Two electrons in He₆¹⁰⁺, with neighbouring nuclei 0.6 bohr apart

Nuclei of charges 2, 2, 2, 2, 2 and 2 are fixed on one triangle and then the other of a right prism with all edges 0.6 bohr. In atomic units and in the continuum, an electron has h = −∇²/2 − Σ Zₖ/rₖ. Bound the lowest level E of H = h₁ + h₂ + 1/r₁₂.

Final and intermediate bounds are rounded outwards (lower ones down, upper ones up). Gaps come from the printed bounds.

1. The united atom. Sharing the kinetic energy and the repulsion as 1/6, 1/6, 1/6, 1/6, 1/6, 1/6 makes H an average of ions of charge 12. Their bare ground state has ⟨r₁₂⟩ = 35/192, so Bazley's projection gives E ≥ −144 + min(192/35, 54) = −4848/35 ≥ −138.52.

2. The two lowest levels e₁ and e₂ of h. With K = (κ² − ∇²)/2, each 1/rₖ is K/κ on e^(−κrₖ) and at most K/(2κ) on its K-orthogonal complement (Coulomb Sturmians). In K's inner product their normalized overlap is S = (1 + κd)e^(−κd) at distance d. So h's nth level is at least −κ²/2 if Σ Zₖ + λₙ ≤ 2κ, where λₙ is the nth largest eigenvalue of SₖₗZₗ.
At κ = 7.24, S is at most 0.0694 (d = 0.6) and 0.0154 (d = 0.6√2), and λ₁ is at most the largest row sum:
nuclei 1, 2, 3, 4, 5 and 6: 2 + 6·0.0694 + 4·0.0154 = 2.478
As 12 + 2.478 ≤ 2·7.24, e₁ ≥ −7.24²/2 ≥ −26.21.
At κ = 7.05, S, rounded up by less than 0.001, is 0.077 and 0.018, and by interlacing λ₂ is at most the largest absolute row sum after subtracting 0.076 from every S:
nuclei 1, 2, 3, 4, 5 and 6: 2·0.924 + 6·0.001 + 4·0.059 = 2.09
As 12 + 2.09 ≤ 2·7.05, e₂ ≥ −24.86. Without repulsion, E ≥ −2·26.21 = −52.42.

3. Projecting on the unknown orbital. With Δ = e₂ − e₁, the dipole sum rule limits each coordinate's variance in h's ground state to 1/(2Δ), so ⟨r₁₂⟩ ≤ √(3/Δ) for two electrons in it. Bazley's bound 2e₁ + min(√(Δ/3), Δ) rises with both levels, so their lower bounds may stand in.
E ≥ −2·26.21 + min(√(1.35/3), 1.35) ≥ −51.75.

4. A trial state. Put both electrons in (1 + s)e^(−s) at the centre of charge, with s = 4.4r. Its kinetic energy is (3/14)·4.4², its self-repulsion is (5373/12544)·4.4, and its potential is 4.4·v(s), with v = 1/s − (1/s + 19/14 + 5s/7 + s²/7)e^(−2s).
Charge 12 at distance 0.6√(7/12): s ≤ 2.0164 and v ≥ 0.42726.
So E ≤ (3/7)·4.4² − 8.8·(12·0.42726) + (5373/12544)·4.4 ≤ −34.93.

Result: −51.75 ≤ E ≤ −34.93. Relative to the trial state's total binding, 34.93, the gaps are 297% (united atom), 50.1% (no repulsion) and 48.2% (sum rule). A Gaussian basis gives e₁ ≈ −19.03 and e₂ ≈ −13.61 (uncertified), with which step 3 would give −36.72.